Bazley against Temple for masses 1.2, 1 and 200 and charges −3/4, −1 and 2

In the 3D continuum (ħ = 1), three particles with masses 1.2, 1 and 200 and charges −3/4, −1 and 2 have
H = 5p₁²/12 + p₂²/2 + p₃²/400 + 3/(4r₁₂) − 3/(2r₁₃) − 2/r₂₃.
E is the bottom of the spectrum at zero total momentum.

Final and intermediate bounds are rounded outwards (lower ones down, upper ones up), with the masses around a fixed centre rounded up. Gaps come from the printed bounds.

1. Bazley's projection. Dropping p₃²/400 leaves the masses 1.2 and 1 around a fixed centre. Without 3/(4r₁₂) the ground state is exp(−1.8r₁₃ − 2r₂₃), at −1.35 − 2 = −3.35, and the next level is 1.0125 higher. That alone gives E ≥ −3.35. The bare ground state has ⟨r₁₂⟩ = 3/3.6 + 3/4 − (3·1.8² + 7·1.8·2 + 3·2²)/(2·3.8³) ≤ 1.156, so by Cauchy–Schwarz 3/(4r₁₂) is at least (3/4)/1.156 times its projector. That lifts this one state and leaves the next level where it is.
E ≥ −3.35 + min((3/4)/1.156, 1.0125) ≥ −2.7013. It also shows that H's second level is at least −2.3375.

2. Unscreened exponents. For ψ = exp(−1.79r₁₃ − 1.99r₂₃),
Hψ/ψ = −19998013/6000000 + 37/(60000r₁₃) − 0.00005/r₂₃ + 3/(4r₁₂) − 0.0178105·cos θ, with θ the angle at 3.
1/r₁₃ has mean and standard deviation 1.79, and 1/r₂₃ has 1.99; cos θ has mean 0 and variance 1/3. These are independent. Particle 2's cloud has the potential 1/r − (1.99 + 1/r)e^(−3.98r), and ⟨1/r₁₂²⟩ = ∫k dk/((1 + k²/12.8164)(1 + k²/15.8404))².
⟨1/r₁₂⟩ = 1.79·1.99·(1.79² + 3·1.79·1.99 + 1.99²)/3.78³ ≈ 1.177284
⟨1/r₁₂²⟩ = 2·3.5621²·7.1642/0.756² − 8·3.5621⁴·ln(1.99/1.79)/0.756³ ≈ 2.366759, so Var(1/r₁₂) ≈ 0.98076
⟨1/(r₁₂r₁₃)⟩ = 1.79²·1.99·5.77/3.78² ≈ 2.574847, so their covariance is about 0.46751
⟨1/(r₁₂r₂₃)⟩ = 1.99²·1.79·5.57/3.78² ≈ 2.763317, so their covariance is about 0.42052
⟨cos θ/r₁₂⟩ = 3.5621²/3.78³ ≈ 0.23493
H's mean is −19998013/6000000 + (37/60000)·1.79 − 0.00005·1.99 + (3/4)·1.177284, between −2.4491 and −2.4490, so E ≤ −2.4490. Its variance, about ((37/60000)·1.79)² + (0.00005·1.99)² + 0.0178105²/3 + (9/16)·0.98076 + 0.000925·0.46751 − 0.000075·0.42052 − 0.02671575·0.23493, is at most 0.5460.
Temple's inequality, mean − variance/(second level − mean), gives E ≥ −2.4491 − 0.5460/(2.4490 − 2.3375) ≥ −7.3460.

3. Screened exponents. For ψ = exp(−1.4r₁₃ − 1.8r₂₃),
Hψ/ψ = −7349/3000 − 979/(3000r₁₃) − 0.191/r₂₃ + 3/(4r₁₂) − 0.0126·cos θ.
1/r₁₃ has mean and standard deviation 1.4, and 1/r₂₃ has 1.8.
⟨1/r₁₂⟩ = 1.4·1.8·(1.4² + 3·1.4·1.8 + 1.8²)/3.2³ ≈ 0.981299
⟨1/r₁₂²⟩ = 2·2.52²·5.2/1.28² − 8·2.52⁴·ln(1.8/1.4)/1.28³ ≈ 1.64857, so Var(1/r₁₂) ≈ 0.68562
⟨1/(r₁₂r₁₃)⟩ = 1.4²·1.8·5/3.2² ≈ 1.72266, so their covariance is about 0.34884
⟨1/(r₁₂r₂₃)⟩ = 1.8²·1.4·4.6/3.2² ≈ 2.03766, so their covariance is about 0.27132
⟨cos θ/r₁₂⟩ = 2.52²/3.2³ ≈ 0.19380
H's mean is −7349/3000 − (979/3000)·1.4 − 0.191·1.8 + (3/4)·0.981299, between −2.5144 and −2.5143, so E ≤ −2.5143. Its variance, about ((979/3000)·1.4)² + (0.191·1.8)² + 0.0126²/3 + (9/16)·0.68562 − 0.4895·0.34884 − 0.2865·0.27132 − 0.0189·0.19380, is at most 0.4605.
Temple's inequality gives E ≥ −2.5144 − 0.4605/(2.5143 − 2.3375) ≥ −5.1191.

4. Retuned exponents, aimed at Temple's bound. For ψ = exp(−1.47r₁₃ − 1.89r₂₃),
Hψ/ψ = −2.7007575 − 0.26765/r₁₃ − 0.10055/r₂₃ + 3/(4r₁₂) − 0.0138915·cos θ.
1/r₁₃ has mean and standard deviation 1.47, and 1/r₂₃ has 1.89.
⟨1/r₁₂⟩ = 1.47·1.89·(1.47² + 3·1.47·1.89 + 1.89²)/3.36³ ≈ 1.030364
⟨1/r₁₂²⟩ = 2·2.7783²·5.733/1.4112² − 8·2.7783⁴·ln(1.89/1.47)/1.4112³ ≈ 1.817549, so Var(1/r₁₂) ≈ 0.75590
⟨1/(r₁₂r₁₃)⟩ = 1.47²·1.89·5.25/3.36² ≈ 1.899229, so their covariance is about 0.38459
⟨1/(r₁₂r₂₃)⟩ = 1.89²·1.47·4.83/3.36² ≈ 2.246516, so their covariance is about 0.29913
⟨cos θ/r₁₂⟩ = 2.7783²/3.36³ ≈ 0.20349
H's mean is −2.7007575 − 0.26765·1.47 − 0.10055·1.89 + (3/4)·1.030364, between −2.5115 and −2.5114, so E ≤ −2.5114. Its variance, about (0.26765·1.47)² + (0.10055·1.89)² + 0.0138915²/3 + (9/16)·0.75590 − 0.401475·0.38459 − 0.150825·0.29913 − 0.02083725·0.20349, is at most 0.4125.
Temple's inequality gives E ≥ −2.5115 − 0.4125/(2.5114 − 2.3375) ≥ −4.8836.

Result: −2.7013 ≤ E ≤ −2.5143. Relative to the trial state's total binding, 2.5143, the gaps are 33.2% (no repulsion), 7.4% (Bazley), 192% (Temple, unscreened exponents), 104% (Temple, screened exponents) and 94.2% (Temple, retuned exponents). A large basis gives −2.5476 (uncertified), 0.1537 above the lower bound and 0.0333 below the upper. By Eckart's inequality, the ground state's weight in exp(−1.4r₁₃ − 1.8r₂₃) is at least (2.5143 − 2.3375)/(2.7013 − 2.3375) ≥ 0.48.

Second case. Three particles with masses 1.2, 1 and 200 and charges −1, −1 and 3 have
H = 5p₁²/12 + p₂²/2 + p₃²/400 + 1/r₁₂ − 3/r₁₃ − 3/r₂₃.

1. Bazley's projection. Since p₃² = (p₁ + p₂)² = p₁²/5 − p₂²/4 + (5/4)(0.8p₁ + p₂)², the kinetic energy is at least that of masses 1.20 and 1.01 around a fixed centre. Without 1/r₁₂ the ground state is exp(−3.6r₁₃ − 3.03r₂₃), at −5.4 − 4.545 = −9.945, and the next level is 3.40875 higher. That alone gives E ≥ −9.945. The bare ground state has ⟨r₁₂⟩ = 3/7.2 + 3/6.06 − (3·3.6² + 7·3.6·3.03 + 3·3.03²)/(2·6.63³) ≤ 0.6668, so by Cauchy–Schwarz 1/r₁₂ is at least 1/0.6668 times its projector.
E ≥ −9.945 + min(1/0.6668, 3.40875) ≥ −8.446. It also shows that H's second level is at least −6.537.

2. Unscreened exponents. For ψ = exp(−3.58r₁₃ − 2.99r₂₃),
Hψ/ψ = −23675059/2400000 + 37/(30000r₁₃) + 0.00495/r₂₃ + 1/r₁₂ − 0.053521·cos θ, with θ the angle at 3.
1/r₁₃ has mean and standard deviation 3.58, and 1/r₂₃ has 2.99; cos θ has mean 0 and variance 1/3. These are independent. Particle 2's cloud has the potential 1/r − (2.99 + 1/r)e^(−5.98r), and ⟨1/r₁₂²⟩ = ∫k dk/((1 + k²/51.2656)(1 + k²/35.7604))².
⟨1/r₁₂⟩ = 3.58·2.99·(3.58² + 3·3.58·2.99 + 2.99²)/6.57³ ≈ 2.033283
⟨1/r₁₂²⟩ = 2·10.7042²·21.7565/3.8763² − 8·10.7042⁴·ln(3.58/2.99)/3.8763³ ≈ 7.067154, so Var(1/r₁₂) ≈ 2.9329
⟨1/(r₁₂r₁₃)⟩ = 3.58²·2.99·9.56/6.57² ≈ 8.487199, so their covariance is about 1.2080
⟨1/(r₁₂r₂₃)⟩ = 2.99²·3.58·10.15/6.57² ≈ 7.525939, so their covariance is about 1.4464
⟨cos θ/r₁₂⟩ = 10.7042²/6.57³ ≈ 0.40403
H's mean is −23675059/2400000 + (37/30000)·3.58 + 0.00495·2.99 + 2.033283, between −7.813 and −7.812, so E ≤ −7.812. Its variance, about ((37/30000)·3.58)² + (0.00495·2.99)² + 0.053521²/3 + 2.9329 + (37/15000)·1.2080 + 0.0099·1.4464 − 0.107042·0.40403, is at most 2.909.
Temple's inequality, mean − variance/(second level − mean), gives E ≥ −7.813 − 2.909/(7.812 − 6.537) ≥ −10.095.

3. Screened exponents. For ψ = exp(−3.3r₁₃ − 2.6r₂₃),
Hψ/ψ = −7.961625 − 0.2335/r₁₃ − 0.387/r₂₃ + 1/r₁₂ − 0.0429·cos θ.
1/r₁₃ has mean and standard deviation 3.3, and 1/r₂₃ has 2.6.
⟨1/r₁₂⟩ = 3.3·2.6·(3.3² + 3·3.3·2.6 + 2.6²)/5.9³ ≈ 1.81268
⟨1/r₁₂²⟩ = 2·8.58²·17.65/4.13² − 8·8.58⁴·ln(3.3/2.6)/4.13³ ≈ 5.62357, so Var(1/r₁₂) ≈ 2.3378
⟨1/(r₁₂r₁₃)⟩ = 3.3²·2.6·8.5/5.9² ≈ 6.91379, so their covariance is about 0.93195
⟨1/(r₁₂r₂₃)⟩ = 2.6²·3.3·9.2/5.9² ≈ 5.89582, so their covariance is about 1.1829
⟨cos θ/r₁₂⟩ = 8.58²/5.9³ ≈ 0.35844
H's mean is −7.961625 − 0.2335·3.3 − 0.387·2.6 + 1.81268, between −7.926 and −7.925, so E ≤ −7.925. Its variance, about (0.2335·3.3)² + (0.387·2.6)² + 0.0429²/3 + 2.3378 − 0.467·0.93195 − 0.774·1.1829 − 0.0858·0.35844, is at most 2.564.
Temple's inequality gives E ≥ −7.926 − 2.564/(7.925 − 6.537) ≥ −9.774.

4. Retuned exponents, aimed at Temple's bound. For ψ = exp(−3.44r₁₃ − 2.74r₂₃),
Hψ/ψ = −26198459/3000000 − 871/(7500r₁₃) − 0.2463/r₂₃ + 1/r₁₂ − 0.047128·cos θ.
1/r₁₃ has mean and standard deviation 3.44, and 1/r₂₃ has 2.74.
⟨1/r₁₂⟩ = 3.44·2.74·(3.44² + 3·3.44·2.74 + 2.74²)/6.18³ ≈ 1.90158
⟨1/r₁₂²⟩ = 2·9.4256²·19.3412/4.326² − 8·9.4256⁴·ln(3.44/2.74)/4.326³ ≈ 6.18717, so Var(1/r₁₂) ≈ 2.5712
⟨1/(r₁₂r₁₃)⟩ = 3.44²·2.74·8.92/6.18² ≈ 7.57278, so their covariance is about 1.0313
⟨1/(r₁₂r₂₃)⟩ = 2.74²·3.44·9.62/6.18² ≈ 6.50516, so their covariance is about 1.2948
⟨cos θ/r₁₂⟩ = 9.4256²/6.18³ ≈ 0.37640
H's mean is −26198459/3000000 − (871/7500)·3.44 − 0.2463·2.74 + 1.90158, between −7.906 and −7.905, so E ≤ −7.905. Its variance, about ((871/7500)·3.44)² + (0.2463·2.74)² + 0.047128²/3 + 2.5712 − (871/3750)·1.0313 − 0.4926·1.2948 − 0.094256·0.37640, is at most 2.275.
Temple's inequality gives E ≥ −7.906 − 2.275/(7.905 − 6.537) ≥ −9.570.

Result: −8.446 ≤ E ≤ −7.925. Relative to the trial state's total binding, 7.925, the gaps are 25.5% (no repulsion), 6.6% (Bazley), 27.4% (Temple, unscreened exponents), 23.3% (Temple, screened exponents) and 20.8% (Temple, retuned exponents). A large basis gives −7.984 (uncertified). By Eckart's inequality, the ground state's weight in exp(−3.3r₁₃ − 2.6r₂₃) is at least (7.925 − 6.537)/(8.446 − 6.537) ≥ 0.72.